Smearing bounds for a quantum plasma of three species

Point charges Z fill space on a rigid background of charge density −3/(4πr_s³), with Coulomb forces, in Hartree units. We bound the ground-state energy per particle, ε, at r_s = 0.05, 0.3, 0.5 and 3.

Species | Fixed share | Z | Mass | Statistics
A | 0.5 | 2 | 1 | Fermi, four flavours
B | 0.4 | 3 | 3 | Fermi, four flavours
C | 0.1 | 5 | 8 | Fermi, four flavours

Bounds are rounded outwards (lower ones down, upper ones up) unless marked ≈, and each species' trial energy is rounded up. Gaps come from the printed numbers.

Following Lieb and Narnhofer, smear each charge over a radius R, with a share Q(y) of it within yR. By Newton's theorem that lowers the repulsion, and with the self-energies Z²α/R added the electrostatic energy is positive. Here α = (1 + ∫₀¹Q²/y² dy)/2. The background costs ZβR²/(2r_s³) more, with β = ∫₀¹y² dQ. The best R = r_s∛(Zα/β) bounds the potential energy by −cZ^(5/3)/r_s, where c = (3/2)∛(α²β).

(a) The density ∝ (1 + 5y)(1 − y⁶)/y² has Q = (56/153)y + (140/153)y² − (8/153)y⁷ − (35/153)y⁸, so Q²/y² = 3136/23409 + (15680/23409)y + (19600/23409)y² − (896/23409)y⁶ − (6160/23409)y⁷ − (9800/23409)y⁸ + (64/23409)y¹² + (560/23409)y¹³ + (1225/23409)y¹⁴. Then 2α = 1 + 3136/23409 + 7840/23409 + 19600/70227 − 128/23409 − 770/23409 − 9800/210681 + 64/304317 + 40/23409 + 245/70227 = 4569790/2738853, and β = 56/459 + 70/153 − 56/1377 − 28/153 = 490/1377. So ∛(α/β) = 1.328 and c ≤ 0.9420.

(b) The density ∝ y²(1 + 3y²)(1 − y²) has Q = (21/16)y⁵ + (15/8)y⁷ − (35/16)y⁹, so Q²/y² = (441/256)y⁸ + (315/64)y¹⁰ − (285/128)y¹² − (525/64)y¹⁴ + (1225/256)y¹⁶. Then 2α = 1 + 49/256 + 315/704 − 285/1664 − 35/64 + 1225/4352 = 5845/4862, and β = 15/16 + 35/24 − 315/176 = 20/33. So ∛(α/β) = 0.9973 and c ≤ 0.9042.

(c) The density ∝ (1 + y)(1 − y⁵)/y has Q = (84/95)y² + (56/95)y³ − (24/95)y⁷ − (21/95)y⁸, so Q²/y² = (7056/9025)y² + (9408/9025)y³ + (3136/9025)y⁴ − (4032/9025)y⁷ − (6216/9025)y⁸ − (2352/9025)y⁹ + (576/9025)y¹² + (1008/9025)y¹³ + (441/9025)y¹⁴. Then 2α = 1 + 2352/9025 + 2352/9025 + 3136/45125 − 504/9025 − 2072/27075 − 1176/45125 + 576/117325 + 72/9025 + 147/45125 = 2549048/1759875, and β = 42/95 + 168/475 − 56/285 − 84/475 = 602/1425. So ∛(α/β) = 1.197 and c ≤ 0.9077.

The uniform ball has α = β = 3/5 and c = 9/10, the best of these. Here ⟨Z^(5/3)⟩ = 0.5 × 3.17480 + 0.4 × 6.24025 + 0.1 × 14.6201 = 5.54551, which one radius for all would raise to ∛(⟨Z²⟩²⟨Z⟩) = ∛(8.1² × 2.7) = 5.61623. Ideal Fermi seas bound the kinetic energy by (0.5 × 0.226148 + 0.4 × 0.0649630 + 0.1 × 0.00966771)/r_s² ≈ 0.140026/r_s². From above, fermions take the best of a Fermi sea, a polarized one and a polarized determinant of Gaussians on a bcc lattice. The species are either mixed but independent, or apart in neutral domains, and the table has each one's energy per particle.

r_s | 0.05 | 0.3 | 0.5 | 3
ε ≥, uniform balls of one radius | −45.09 | −15.30 | −9.550 | −1.670
ε ≥, (a) | −48.47 | −15.86 | −9.888 | −1.726
ε ≥, (b) | −44.28 | −15.16 | −9.469 | −1.656
ε ≥, (c) | −44.67 | −15.23 | −9.508 | −1.663
ε ≥, uniform balls with R ∝ ∛Z | −43.81 | −15.09 | −9.422 | −1.649
A mixed | 73.88 (sea) | −0.25 (sea) | −0.753 (sea) | −0.433 (crystal)
B mixed | −8.64 (sea) | −8.17 (crystal) | −5.705 (crystal) | −1.229 (crystal)
C mixed | −103.73 (crystal) | −21.78 (crystal) | −13.482 (crystal) | −2.390 (crystal)
ε ≤, mixed | 23.12 | −5.57 | −4.006 | −0.947
A apart | 152.31 (sea) | 1.03 (sea) | −0.555 (sea) | −0.542 (crystal)
B apart | −0.76 (sea) | −9.57 (crystal) | −6.943 (crystal) | −1.574 (crystal)
C apart | −156.40 (crystal) | −36.43 (crystal) | −22.838 (crystal) | −4.137 (crystal)
ε ≤, apart | 60.22 | −6.95 | −5.338 | −1.314
best gap/(0.9⟨Z^(5/3)⟩/r_s) | 67% | 49% | 41% | 20%